Density-matrix bounds for LiBH as the B–H bond stretches, (3e, 6o)

The model geometry is linear, with these bond lengths in Å: Li–B 2.07; B–H 1.22. From there B–H is set to r = 1.22, 1.5, 1.8, 2.1, 2.4 and 3.1 Å, the pieces moving rigidly. At each point H is the Coulomb Hamiltonian of 3 electrons in the 6 natural orbitals of a ²B₂ CASSCF/STO-3G solution, with 3 inner orbitals (3 a₁) kept full. This finite model is defined by its integrals in double precision, and its lower bounds say nothing about the continuum.

Orbitals at 1.22 Å (C2v labels; main atomic weights):
1 (a₁): σ(B–H); H 1s 49%, B 2p 36%
2 (b₂): π(Li–B); B 2p 84%, Li 2p 16%
3 (a₁): σ*(B–H); H 1s 50%, B 2p 27%
4 (b₂): π*(Li–B); Li 2p 84%, B 2p 16%
5 (b₁): B 2pπ
6 (a₁): σ*(Li–B); Li 2s 64%, B 2p 12%

E(r) is H's lowest doublet eigenvalue, in millihartree (mEh) from −32.136 hartree. The correlation energy will mean its depth below Φ, the high-spin determinant of these orbitals with most weight in that state. How do the lower bounds hold up along this path, and what do they prove about its shape?

Energy bounds are rounded outwards (lower ones down, upper ones up). The gaps and percentages that follow come from the printed numbers, and are rounded up where marked ≤.

⟨H⟩ is linear in the one- and two-electron density matrices (the moments), so its minimum under conditions that every state obeys is a lower bound, here certified in interval arithmetic. The minimizing moments are called the optimum. With annihilators a, occupations n = a†a and their total N, ⟨B†B⟩ ≥ 0 for any linear combination B of monomials aa (D), a†a† (Q) or a†a (G). For aaa (T1) or a†aa (T2), the three-electron terms cancel in ⟨B†B + BB†⟩ ≥ 0. With S_z = S = 1/2, the sum rules are ⟨X(N↑ − 2)⟩ = ⟨X(N↓ − 1)⟩ = ⟨XS₊⟩ = 0 for X = 1 or a†a.

Full CI gives the trial state Ψ (²B₂), which is numerically exact, so the gaps below are the lower bounds' own slack.
r | natural occupations | weight of Φ | correlation energy | E ≤
1.22 Å | 1.97 1.00 0.02 0.00 0.00 0.00 | 0.98 | 20.0 | −20.366
1.5 Å | 1.94 1.00 0.05 0.00 0.00 0.00 | 0.97 | 32.2 | 12.175
1.8 Å | 1.86 0.99 0.13 0.01 0.00 0.00 | 0.92 | 53.2 | 66.144
2.1 Å | 1.71 0.99 0.28 0.01 0.01 0.00 | 0.84 | 84.3 | 110.914
2.4 Å | 1.49 0.99 0.50 0.01 0.01 0.00 | 0.70 | 124 | 136.989
3.1 Å | 1.13 0.98 0.86 0.02 0.02 0.00 | 0.45 | 204 | 152.724
At 3.1 Å, Φ is a poor reference. It may lie well above the Hartree–Fock determinant, which would make the relative gaps there look smaller.

Lower bounds, with each gap as a share of the correlation energy:
r | DQ | DQG | DQG+T1 | DQG+T1+T2
1.22 Å | −27.83 (37%) | −20.482 (0.58%) | −20.411 (0.23%) | −20.367 (≤ 0.0050%)
1.5 Å | −2.00 (44%) | 12.001 (0.54%) | 12.073 (0.32%) | 12.174 (≤ 0.0032%)
1.8 Å | 43.6 (42%) | 65.812 (0.62%) | 65.991 (0.29%) | 66.143 (≤ 0.0019%)
2.1 Å | 82.2 (34%) | 110.359 (0.66%) | 110.701 (0.25%) | 110.913 (≤ 0.0012%)
2.4 Å | 105.6 (25%) | 136.358 (0.51%) | 136.746 (0.20%) | 136.988 (≤ 0.00081%)
3.1 Å | 115.9 (18%) | 152.385 (0.17%) | 152.697 (0.013%) | 152.723 (≤ 0.00050%)
mean seconds | 0.2 | 0.3 | 0.6 | 2.4

Next is the DQG optimum, uncertified. An eigenvalue is the least value of a condition's mean square over B with coefficients of norm 1 (– if above −10⁻⁵).
r | DQG gap | largest difference from Ψ's occupations | T1 eigenvalue | T2 eigenvalue | gap closed by T1
1.22 Å | 0.116 | 0.0008 | −0.00037 | −0.00082 | 61%
1.5 Å | 0.174 | 0.0010 | −0.00046 | −0.00083 | 41%
1.8 Å | 0.332 | 0.0014 | −0.00098 | −0.0017 | 54%
2.1 Å | 0.555 | 0.0027 | −0.0023 | −0.0046 | 62%
2.4 Å | 0.631 | 0.0036 | −0.0032 | −0.0059 | 61%
3.1 Å | 0.339 | 0.0059 | −0.0030 | −0.0053 | 92%

At 1.22 Å, Ψ has the leading weights |210000⟩ 0.985, |012000⟩ 0.0096, |111000⟩ 0.0021 (digits are occupations of that point's natural orbitals, in order). The DQG optimum violates T1, for example on orbitals 1 [σ(B–H)], 3 [σ*(B–H)], 4 [π*(Li–B)] and 5 [B 2pπ]. Take B₁ = a₅↓a₅↑a₄↑, B₂ = a₄↑a₃↓a₃↑ and B₃ = a₄↑a₁↓a₁↑ (braces are anticommutators).
rounded mean of | Ψ | DQG
{B₁†, B₁} = n₄↑n₅↑n₅↓ + (1−n₄↑)(1−n₅↑)(1−n₅↓) = 1 − n₄↑ − n₅↑ − n₅↓ + n₄↑n₅↑ + n₄↑n₅↓ + n₅↑n₅↓ | 0.99745 | 0.99706
{B₂†, B₂} = n₃↑n₃↓n₄↑ + (1−n₃↑)(1−n₃↓)(1−n₄↑) | 0.98593 | 0.98593
{B₃†, B₃} = n₁↑n₁↓n₄↑ + (1−n₁↑)(1−n₁↓)(1−n₄↑) | 0.01026 | 0.01007
{B₁†, B₂} = [n₄↑ + (1−n₄↑)]a†₅↑a†₅↓a₃↓a₃↑ = a†₅↑a†₅↓a₃↓a₃↑ | 0.00246 | 0.00255
{B₁†, B₃} = [n₄↑ + (1−n₄↑)]a†₅↑a†₅↓a₁↓a₁↑ = a†₅↑a†₅↓a₁↓a₁↑ | −0.02495 | −0.02572
{B₂†, B₃} = [n₄↑ + (1−n₄↑)]a†₃↑a†₃↓a₁↓a₁↑ = a†₃↑a†₃↓a₁↓a₁↑ | −0.09729 | −0.09750
For B = B₁ + 3B₂ + 30B₃, the last column gives ⟨B†B + BB†⟩ = 0.99706 + 9×0.98593 + 900×0.01007 + 6×0.00255 − 60×0.02572 − 180×0.09750 = −0.14447, against 0.11038 in Ψ. Alone, this 3×3 block gives E ≥ −20.468, closing 12% of the gap.

That optimum also violates T2, for example on orbitals 2 [π(Li–B)] and 5 [B 2pπ]. For B = a†₅↓a₅↑a₂↑, {B†, B} = n₂↑n₅↑(1−n₅↓) + (1−n₂↑)(1−n₅↑)n₅↓ = n₅↓ + n₂↑n₅↑ − n₂↑n₅↓ − n₅↑n₅↓ has the rounded mean 0.0000 in Ψ, but −0.0002 in that optimum. Alone, this inequality gives E ≥ −20.472, closing 8.6% of the gap.

At 2.4 Å, where the DQG gap is largest in mEh, Ψ has the leading weights |210000⟩ 0.699, |012000⟩ 0.205, |111000⟩ 0.083. The DQG optimum violates T2, for example on orbitals 1 [σ(B–H)], 2 [π(Li–B)], 3 [σ*(B–H)] and 5 [σ*(Li–B)]. Take B₁ = a†₂↓a₃↑a₁↑ and B₂ = a†₂↓a₅↑a₁↑.
rounded mean of | Ψ | DQG
{B₁†, B₁} = n₁↑(1−n₂↓)n₃↑ + (1−n₁↑)n₂↓(1−n₃↑) = n₂↓ − n₁↑n₂↓ + n₁↑n₃↑ − n₂↓n₃↑ | 0.0006 | 0.0017
{B₂†, B₂} = n₁↑(1−n₂↓)n₅↑ + (1−n₁↑)n₂↓(1−n₅↑) | 0.0003 | 0.0007
{B₁†, B₂} = [n₁↑(1−n₂↓) − (1−n₁↑)n₂↓]a†₃↑a₅↑ = (n₁↑ − n₂↓)a†₃↑a₅↑ | 0.0004 | 0.0027
In the last column the cross term's size exceeds the Cauchy–Schwarz limit √(0.0017×0.0007) = 0.0011. For B = B₁ − B₂, ⟨B†B + BB†⟩ = 0.0017 + 0.0007 − 2×0.0027 = −0.0030, against 0.0001 in Ψ. Alone, this 2×2 block gives E ≥ 136.408, closing 7.9% of the gap.

That optimum also violates T1, for example on orbitals 1 [σ(B–H)], 2 [π(Li–B)], 3 [σ*(B–H)] and 4 [π*(Li–B)]. Take B₁ = a₃↓a₃↑a₂↑, B₂ = a₄↑a₃↓a₁↑ and B₃ = a₄↑a₃↑a₁↓.
rounded mean of | Ψ | DQG
{B₁†, B₁} = n₂↑n₃↑n₃↓ + (1−n₂↑)(1−n₃↑)(1−n₃↓) = 1 − n₂↑ − n₃↑ − n₃↓ + n₂↑n₃↑ + n₂↑n₃↓ + n₃↑n₃↓ | 0.2131 | 0.2103
{B₂†, B₂} = n₁↑n₃↓n₄↑ + (1−n₁↑)(1−n₃↓)(1−n₄↑) | 0.0168 | 0.0169
{B₃†, B₃} = n₁↓n₃↑n₄↑ + (1−n₁↓)(1−n₃↑)(1−n₄↑) | 0.0129 | 0.0121
{B₁†, B₂} = −[n₃↓ + (1−n₃↓)]a†₂↑a†₃↑a₄↑a₁↑ = −a†₂↑a†₃↑a₄↑a₁↑ | 0.0134 | 0.0224
{B₁†, B₃} = [n₃↑ + (1−n₃↑)]a†₂↑a†₃↓a₄↑a₁↓ = a†₂↑a†₃↓a₄↑a₁↓ | −0.0031 | −0.0086
{B₂†, B₃} = [n₄↑ + (1−n₄↑)]a†₁↑a†₃↓a₃↑a₁↓ = a†₁↑a†₃↓a₃↑a₁↓ | 0.0135 | 0.0134
For B = B₁ − 5B₂ + 5B₃, the last column gives ⟨B†B + BB†⟩ = 0.2103 + 25×0.0169 + 25×0.0121 − 10×0.0224 − 10×0.0086 − 50×0.0134 = −0.0447, against 0.1156 in Ψ. Alone, this 3×3 block gives E ≥ 136.401, closing 6.8% of the gap.

At 3.1 Å, Ψ has the leading weights |210000⟩ 0.446, |012000⟩ 0.312, |111000⟩ 0.223. The DQG optimum violates T1, for example on orbitals 1 [σ(B–H)], 3 [σ*(B–H)] and 4 [π*(Li–B)]. Take B₁ = a₄↑a₃↓a₃↑, B₂ = a₄↑a₁↓a₁↑ and B₃ = a₄↑a₃↓a₁↑.
rounded mean of | Ψ | DQG
{B₁†, B₁} = n₃↑n₃↓n₄↑ + (1−n₃↑)(1−n₃↓)(1−n₄↑) = 1 − n₃↑ − n₃↓ − n₄↑ + n₃↑n₃↓ + n₃↑n₄↑ + n₃↓n₄↑ | 0.4478 | 0.4506
{B₂†, B₂} = n₁↑n₁↓n₄↑ + (1−n₁↑)(1−n₁↓)(1−n₄↑) | 0.3137 | 0.3096
{B₃†, B₃} = n₁↑n₃↓n₄↑ + (1−n₁↑)(1−n₃↓)(1−n₄↑) | 0.0552 | 0.0533
{B₁†, B₂} = [n₄↑ + (1−n₄↑)]a†₃↑a†₃↓a₁↓a₁↑ = a†₃↑a†₃↓a₁↓a₁↑ | −0.3735 | −0.3733
{B₁†, B₃} = [n₃↓n₄↑ − (1−n₃↓)(1−n₄↑)]a†₃↑a₁↑ = −(1 − n₃↓ − n₄↑)a†₃↑a₁↑ | 0.1538 | 0.1513
{B₂†, B₃} = [n₁↑n₄↑ − (1−n₁↑)(1−n₄↑)]a†₁↓a₃↓ = −(1 − n₁↑ − n₄↑)a†₁↓a₃↓ | −0.1298 | −0.1283
For B = B₁ + 2B₂ + 2B₃, the last column gives ⟨B†B + BB†⟩ = 0.4506 + 4×0.3096 + 4×0.0533 − 4×0.3733 + 4×0.1513 − 8×0.1283 = −0.0122, against 0.0062 in Ψ. Alone, this 3×3 block, the better of two tried, gives E ≥ 152.402, closing 5.0% of the gap.

One point's lower bound and another's upper bound enclose E(3.1 Å) − E(1.22 Å), which the trial energies put at 173.09.
conditions | at least | at most | width over that
DQG | 152.385 − (−20.366) = 172.751 | 152.724 − (−20.482) = 173.206 | 0.26%
DQG+T1 | 152.697 − (−20.366) = 173.063 | 152.724 − (−20.411) = 173.135 | 0.042%
DQG+T1+T2 | 152.723 − (−20.366) = 173.089 | 152.724 − (−20.367) = 173.091 | 0.0012%
DQ proves that 1.22 Å is the lowest of these points in this orbital space.